Three bosons in a tilted lattice of five wells, in one dimension

Three bosons (ħ = m = 1) move in the continuum between hard walls at x = ±5, in the potential v(x) = −cos(πx) + 0.2x. They have the Gaussian repulsion w(r) = exp(−4r²). E is the lowest level, and E′ the second level.

Bounds, including those on one-particle levels and Onsager's cost, are rounded outwards (lower ones down, upper ones up). Gaps come from the printed numbers.

The lowest one-particle levels are:
orbital | free wavenumber | energy to first order in v | certified at least
1 | (1/10)π | 0.049 + 0 | −0.505
2 | (1/5)π | 0.197 + 0 | −0.101
3 | (3/10)π | 0.444 + 0 | 0.248
Dropping w gives E ≥ −3 × 0.505 = −1.515.

Onsager: w is positive definite, so the three particles with countercharges 0.7, 0.6 and 0.5 at −4, −2.75 and −1.5 have energy ≥ 0, self-terms included. In place of their repulsion, v gains 0.7w(|x + 4|) + 0.6w(|x + 2.75|) + 0.5w(|x + 1.5|), at a cost of ½(3 + 0.7² + 0.6² + 0.5²)w(0) + 0.72w(1.25) + 0.35w(2.5) ≤ 2.052. The new levels give E ≥ −3 × 0.088 − 2.052 = −2.316, worse than dropping w.

A preliminary trial state gives E ≤ −0.92. Bazley's inequality w ≥ P[P(w + c)⁻¹P]⁻¹P − c holds for any projection P and shift c > 0. If P keeps the orbital products with energy under the cutoff −0.92 + 3c, all others stay at or above −0.92, and a finite matrix gives the bound. Projected singly, the pairs in the orbitals (1,1,1), even or odd under exchange, would trade means for harmonic means:
pair | number | ⟨w⟩ | 1/⟨1/(w + 0.15)⟩ − 0.15
(1,1) even | 3 | 0.272 | 0.086
First order is about −1.515 + 3 × 0.272 ≈ −0.699. The cutoff −0.47 keeps four states and gives −1.216. The best trial state's main configurations in the first eight orbitals have these uncertified weights.
orbitals | energy | in that matrix's lowest state | in the best trial state
(1,1,1) | −3 × 0.505 = −1.515 | 0.9053 | 0.7369
(1,1,2) | −2 × 0.505 − 0.101 = −1.111 | 0.0841 | 0.1876
(1,1,3) | −2 × 0.505 + 0.248 = −0.762 | under 0.0001 | 0.0280
(1,2,2) | −0.505 − 2 × 0.101 = −0.707 | 0.0106 | 0.0169
(1,2,3) | −0.505 − 0.101 + 0.248 = −0.358 | left out | 0.0097
(2,2,2) | −3 × 0.101 = −0.303 | left out | 0.0095
(1,3,3) | −0.505 + 2 × 0.248 = −0.009 | left out | 0.0038
all others | – | under 0.0005 | 0.0076

Rayleigh–Ritz gives upper bounds, and gaps are relative to w's effect, 0.587.
c | cutoff | states | lower | upper | gap | time
0.15 | −0.47 | 4 | −1.22 | −0.87 | 60% | 30 ms
0.5 | 0.58 | 14 | −1.05 | −0.90 | 26% | 30 ms
1 | 2.08 | 37 | −0.993 | −0.912 | 14% | 30 ms
2 | 5.08 | 106 | −0.949 | −0.922 | 4.6% | 40 ms
5 | 14.08 | 448 | −0.9302 | −0.9275 | 0.46% | 0.11 s
10 | 29.08 | 1299 | −0.92834 | −0.92817 | 0.029% | 1.0 s
So −0.92834 ≤ E ≤ −0.92817. The trial state has ⟨Σw⟩ ≈ 0.423 and largest natural occupations 2.845, 0.135, 0.016, 0.003.

The same method encloses the other states.
state | bound without w | main orbitals and weight | lower | upper | minus E
second level | −1.111 | (1,1,3), 45% | −0.59088 | −0.59074 | [0.33729, 0.33760]
third level | −0.762 | (1,1,4), 47% | −0.23095 | −0.23081 | [0.69722, 0.69753]

Other repulsions give:
w | E | E′ − E
0.1 exp(−4r²) | [−1.43610, −1.43603] | [0.41333, 0.41348]
0.25 exp(−4r²) | [−1.32999, −1.32963] | [0.41962, 0.42032]
0.5 exp(−4r²) | [−1.17606, −1.17506] | [0.40176, 0.40357]
1.5 exp(−4r²) | [−0.7539, −0.7503] | [0.3157, 0.3234]